Thermal correlation of the spin-½ XY antiferromagnet in a field on the diamond lattice at T = 10

The infinite diamond lattice has sites A and B in each cell (x,y,z). The bonds are A–B, A–B(−1,0,0), A–B(0,−1,0), A–B(0,0,−1) and their translates, where a bare letter means cell 0. Each site has Pauli matrices X, Y, Z, and H is the sum of XᵢXⱼ + YᵢYⱼ over bonds and −3 Zᵢ over sites. Bound ⟨X₁X₂⟩, where spin 1 is on A and spin 2 is on B, in any equilibrium state at temperature T = 10 that has all of H's symmetries.

Bounds are rounded outwards (lower ones down, upper ones up), unless marked "about". Gaps come from the printed numbers.

In equilibrium no local operator a can lower the free energy, which gives the energy–entropy balance ⟨a†[H,a]⟩/T ≥ ⟨a†a⟩ ln(⟨a†a⟩/⟨aa†⟩). The right side is convex, and so at least its tangent (1 + t)⟨a†a⟩ − c⟨aa†⟩ whenever c ≥ eᵗ.

Number the nearby sites 3 = B(−1,0,0), 4 = B(0,−1,0), 5 = B(0,0,−1), 6 = A(1,0,0), 7 = A(0,1,0), 8 = A(0,0,1). Then [H, X₁] = −2iZ₁Y₂ − 2iZ₁Y₃ − 2iZ₁Y₄ − 2iZ₁Y₅ − 6iY₁ and [H, Z₁] = −2iY₁X₂ + 2iX₁Y₂ − 2iY₁X₃ + 2iX₁Y₃ − 2iY₁X₄ + 2iX₁Y₄ − 2iY₁X₅ + 2iX₁Y₅, and so on. Symmetry, with complex conjugation, reduces the averages needed below to m₁ = ⟨X₁X₂⟩, m₂ = ⟨Z₁Z₂⟩ and m₃ = ⟨X₂X₃⟩. Each inequality is scaled to whole numbers.

For a lower bound:
a = X₁X₂ + Y₁Y₂ − Z₁Z₂ has ⟨a†a⟩ = 3 + 4m₁ − 2m₂, ⟨aa†⟩ = 3 + 4m₁ − 2m₂ and ⟨a†[H,a]⟩ = −48m₁ − 48m₃, and with t = 0, c = 1 gives −m₁ − m₃ ≥ 0.
a = X₂ − X₁Z₂ − iY₁ + iZ₁Y₂ has ⟨a†a⟩ = 4 − 4m₂, ⟨aa†⟩ = 4 + 4m₂ and ⟨a†[H,a]⟩ = −16m₁, and with t = 1/8, c = 17/15 gives 1 − 48m₁ + 271m₂ ≥ 0.
a = Z₂ − iX₁Y₂ + iY₁X₂ − Z₁ has ⟨a†a⟩ = 4 − 8m₁ − 4m₂, ⟨aa†⟩ = 4 + 8m₁ − 4m₂ and ⟨a†[H,a]⟩ = 16 − 80m₁ − 16m₂ + 48m₃, and with t = 1/2, c = 5/3 gives 17 + 130m₁ − 17m₂ + 36m₃ ≥ 0.
Added with weights 559, 1, 16, these make 273 + 1473m₁ − m₂ + 17m₃ ≥ 0. As no m exceeds 1 in size, m₁ ≥ −97/491, about −0.198.

For an upper bound:
a = Z₂ has ⟨a†a⟩ = 1, ⟨aa†⟩ = 1 and ⟨a†[H,a]⟩ = −16m₁, and with t = 0, c = 1 gives −m₁ ≥ 0.
So m₁ ≤ 0.

Imposing this for every a on k connected sites, at 12 equally spaced t up to ±1.1, with stationarity and positive density matrices on k + 1 sites, is a semidefinite program. Gaps are relative to the size of the last interval's midpoint, −0.102.
k | shapes of k sites | unknown averages | m₁ ≥ | m₁ ≤ | gap | time
1 | 1 | 3 | −1.000 | 0.003 | 983% | 0.09 s
2 | 1 | 8 | −0.172 | −0.054 | 116% | 0.2 s
3 | 1 | 45 | −0.138 | −0.065 | 72% | 1 s

At k = 3, the range is [−0.641, 0.641] without the balance inequalities, [−0.414, −0.062] with only the negative t, [−0.140, −0.055] with only the positive t, and [−0.143, −0.064] with four t up to ±0.9. Leaving out stationarity changes neither end by as much as 0.001. At other temperatures, with the t spaced to suit, it is [−0.028, −0.022] at T = 40, [−0.059, −0.041] at T = 20, [−0.305, −0.080] at T = 5 and [−0.499, −0.065] at T = 5/2.